16 strictly correlated electrons in a power-law cloud

In continuous three-dimensional space, 16 electrons have a density ρ ∝ (1 + r²/4)⁻⁵. Pairs at distance d repel with w = exp(−d/2)/d. V is the least mean repulsion of any plan, a joint distribution of the 16 positions with density ρ.

Bounds on V are rounded outwards (lower ones down, upper ones up), and percentages come from the printed numbers unless stated otherwise.

A first bound uses only ∫r²ρ = 16·2.4 = 38.4. As Σ_{i<j} d² = 16Σ|r_i|² − |Σr_i|², the mean d² of the 120 pairs is at most (2/15)·38.4 = 5.12, and since w is falling and convex in d², V is at least 120 times w at that d²: V ≥ 17.1.

Upper bounds. The mean number N(r) within r is 1, 2, … at r = 0.477, 0.623, 0.738, 0.840, 0.936, 1.03, 1.12, 1.22, 1.33, 1.44, 1.57, 1.72, 1.90, 2.16, 2.59. Cut ρ into 1600 thin shells of equal weight, deal them into 100 equally likely configurations, optimize each one's angles and rotate it at random. Placing electrons at N(r) = t, 1 + t, 2 + t, … for 0 < t < 1 gives V ≤ 31.519, the zigzag t, 2 − t, 2 + t, 4 − t, 4 + t, … gives 31.441, and annealing the deal gives 31.421 (15 s).

Lower bounds. Suppose w ≥ g = u(r) + u(r′) + Σ_{l≤L} K_l(r, r′) P_l(cos θ) at all radii and mutual angles θ, where each kernel K_l is positive semidefinite. Summed over all pairs and self-pairs, its term is a sum of squared multipole moments, which average at least those of ρ (zero for l > 0). So V ≥ 15∫ρu + ½∬ρρK₀ − ½Σ∫ρK_l(r, r). A semidefinite program finds g in 20 radial splines, and interval arithmetic checks it everywhere, lowering it slightly where needed. Gaps to the best plan are relative to its repulsion:
L | unknowns | V ≥ | gap | time | g at r = r′ = 1.2
0 | 210 | 17.040 | 46% | 4 s | 0.126
1 | 420 | 27.829 | 11% | 7 s | 0.251 + 0.200 cos θ
2 | 630 | 30.284 | 3.6% | 9 s | 0.297 + 0.270 cos θ + 0.098 P₂
3 | 840 | 31.228 | 0.61% | 13 s | 0.331 + 0.335 cos θ + 0.171 P₂ + 0.062 P₃
4 | 1050 | 31.340 | 0.26% | 17 s | 0.344 + 0.360 cos θ + 0.205 P₂ + 0.086 P₃ + 0.022 P₄
6 | 1470 | no gain | 0.26% | 28 s | 0.344 + 0.359 cos θ + 0.205 P₂ + 0.086 P₃ + 0.021 P₄
Terms of g under 0.0005 in size are left out.

So 31.340 ≤ V ≤ 31.421. What follows is uncertified. In the best plan, multipole fluctuations account for 5% of the unrounded gap (l = 1), 11% (l = 2), 7% (l = 3) and 13% (l = 4). The rest is any other l, w − g on the plan's pairs, and discretization.

The bound's derivative approximates the Kantorovich potential v = δV/δρ; a trap −v would balance the repulsion. The last three columns are averages over the best plan, for an electron at r and for the count within r:
r | N(r) | ρ | v − v(3.6) | outward force | distance to nearest neighbour | count's variance
0.27 | 0.20 | 2.4 | 7.07 | 2.0 | 0.84 | 0.2
0.4 | 0.62 | 2.1 | 6.76 | 2.8 | 0.85 | 0.2
0.65 | 2.22 | 1.6 | 5.94 | 3.7 | 0.86 | 0.8
0.83 | 3.90 | 1.2 | 5.25 | 3.9 | 0.93 | 0.1
0.99 | 5.58 | 0.87 | 4.63 | 3.8 | 0.94 | 0.4
1.1 | 6.75 | 0.69 | 4.22 | 3.7 | 1.0 | 0.7
1.3 | 8.76 | 0.45 | 3.51 | 3.3 | 1.1 | 0.8
1.5 | 10.50 | 0.28 | 2.88 | 2.9 | 1.2 | 0.5
1.7 | 11.90 | 0.17 | 2.34 | 2.5 | 1.3 | 1.4
2.1 | 13.81 | 0.063 | 1.50 | 1.8 | 1.6 | 0.4
2.9 | 15.39 | 0.0090 | 0.473 | 0.89 | 2.2 | 0.3
3.6 | 15.79 | 0.0019 | 0 | 0.50 | 2.8 | 0.2

How closely the rounded series for g follow w at r = r′ = 1.2:
θ | w | L = 1 | L = 2 | L = 4 | L = 6
15° | 2.729 | 0.444 | 0.646 | 0.960 | 0.959
30° | 1.180 | 0.424 | 0.592 | 0.812 | 0.811
45° | 0.688 | 0.392 | 0.512 | 0.626 | 0.625
60° | 0.457 | 0.351 | 0.420 | 0.454 | 0.454
75° | 0.330 | 0.303 | 0.328 | 0.329 | 0.328
90° | 0.252 | 0.251 | 0.248 | 0.250 | 0.249
105° | 0.203 | 0.199 | 0.188 | 0.202 | 0.202
120° | 0.170 | 0.151 | 0.150 | 0.170 | 0.170
150° | 0.135 | 0.078 | 0.124 | 0.133 | 0.134
180° | 0.125 | 0.051 | 0.125 | 0.125 | 0.125

Each program's dual is a relaxed pair distribution. In any plan 16 + 2⟨Σ_{i<j} P_l(cos θ)⟩ is a mean square, but these distributions need to keep it nonnegative only for l ≤ L:
l | L = 1 | L = 2 | L = 4 | L = 6 | plan
1 | 0.2 | 0.1 | 0.3 | 0.3 | 0.2
2 | −98 | 1.6 | 0.4 | 0.4 | 0.3
3 | 36 | −92 | 4 | 4 | 6
4 | 96 | 101 | 6 | 5 | 3
5 | −9 | 3 | 11 | 11 | 6
6 | −43 | 71 | 59 | 63 | 51